The best order of 6 unequal screened charges in a quartic well

6 classical particles move on the x axis: 2 of kind A (charge q = 2, trap energy 0.5x⁴), 2 of kind B (charge q = 3, trap energy 0.75x⁴) and 2 of kind C (charge q = 4, trap energy x⁴). A pair at distance r adds qq′ exp(−r)/r. Find the order in the ground state, and enclose its energy E₀.

Bounds, including the cost of other orders, are rounded outwards (lower ones down, upper ones up), and the closest rival's energy down and its slack up. Percentages come from the printed bounds.

In a fixed order each pair energy is convex in x′ − x, so it lies above its tangent at trial positions, a constant force qq′ e⁻ʳ(1 + r)/r². The particles then decouple. With G the net force on one from the others, minimizing qx⁴/4 − Gx gives E ≥ E_trial − Σ [qx⁴/4 − Gx + ¾(G⁴/q)^(1/3)] for that whole order. Take ACBBCA at −1.917, −1.178, −0.373, 0.373, 1.178, 1.917. For each later particle, a row gives the distance, the pair energy and the force on that particle.
A₁ | 0.739, 5.1701, 12.1663 | 1.544, 0.8298, 1.3672 | 2.29, 0.2653, 0.3812 | 3.095, 0.117, 0.1548 | 3.834, 0.0226, 0.0284
C₂ | 0.805, 6.6647, 14.9438 | 1.551, 1.6405, 2.6982 | 2.356, 0.6438, 0.9171 | 3.095, 0.117, 0.1548
B₃ | 0.746, 5.7216, 13.3914 | 1.551, 1.6405, 2.6982 | 2.29, 0.2653, 0.3812
B₄ | 0.805, 6.6647, 14.9438 | 1.544, 0.8298, 1.3672
C₅ | 0.739, 5.1701, 12.1663
particle | G | qx³ | slack
A₁ | −14.0979 | −14.0895 | 1.6×10⁻⁶
C₂ | −6.5476 | −6.5388 | 2.3×10⁻⁶
B₃ | −0.1598 | −0.1557 | 6.7×10⁻⁶
B₄ | 0.1598 | 0.1557 | 6.7×10⁻⁶
C₅ | 6.5476 | 6.5388 | 2.3×10⁻⁶
A₆ | 14.0979 | 14.0895 | 1.6×10⁻⁶
The rows' pair energies sum to 6.4048 + 9.066 + 7.6274 + 7.4945 + 5.1701, and the trap adds 17.3852. The minimum for ACBBCA is therefore in [53.1479, 53.1481].

trial for ACBBCA | lower | upper | gap/E₀
equal spacing 0.8 from −2, matched to the equilibrium | 47.7 | 53.6 | 11%
equilibrium rounded to 0.1 | 47.4 | 53.4 | 11%
equilibrium rounded to 0.01 | 53.01 | 53.16 | 0.28%
equilibrium rounded to 0.001 | 53.147993 | 53.148016 | 4.3×10⁻⁵%

The closest rival, ABCBCA, taken at −1.926, −1.26, −0.459, 0.365, 1.175, 1.915, has the unbalanced forces 0.0336, −0.0156, −0.0457, 0.0593, −0.0475, 0.0124, so it can't go below its energy less its slack, 53.257 − 0.002 = 53.255. Certifying all 48 orders (up to reflection) at their equilibria, in interval arithmetic, took 0.09 s. The table has the lowest 14 and the highest two.
rank | order | spacings | E, at least
1 | ACBBCA | 0.74, 0.81, 0.75, 0.81, 0.74 | 53.148011
2 | ABCBCA | 0.67, 0.80, 0.82, 0.81, 0.74 | 53.257
3 | ABBCCA | 0.66, 0.73, 0.82, 0.89, 0.74 | 53.312
4 | ABCCBA | 0.67, 0.80, 0.91, 0.80, 0.67 | 53.392
5 | ACBACB | 0.74, 0.80, 0.65, 0.71, 0.81 | 53.408
6 | ACABCB | 0.74, 0.71, 0.65, 0.81, 0.81 | 53.429
7 | ABCACB | 0.66, 0.80, 0.73, 0.72, 0.81 | 53.485
8 | ACACBB | 0.74, 0.71, 0.72, 0.80, 0.74 | 53.505
9 | ACCABB | 0.74, 0.88, 0.72, 0.64, 0.73 | 53.554
10 | ACBCAB | 0.74, 0.81, 0.82, 0.71, 0.65 | 53.562
11 | AACBCB | 0.58, 0.70, 0.82, 0.81, 0.81 | 53.566
12 | ABACCB | 0.66, 0.63, 0.72, 0.89, 0.81 | 53.632
13 | ACCBAB | 0.74, 0.88, 0.82, 0.64, 0.64 | 53.645
14 | ACABBC | 0.73, 0.70, 0.65, 0.73, 0.80 | 53.674
47 | CABBAC | 0.70, 0.63, 0.73, 0.63, 0.70 | 54.31
48 | CAABBC | 0.70, 0.55, 0.63, 0.72, 0.79 | 54.33
The first equilibrium's energy is at most 53.148012. So 53.148011 ≤ E₀ ≤ 53.148012, and the ground state is ACBBCA. Any inequivalent order costs at least 0.10 more, about 0.19% of E₀.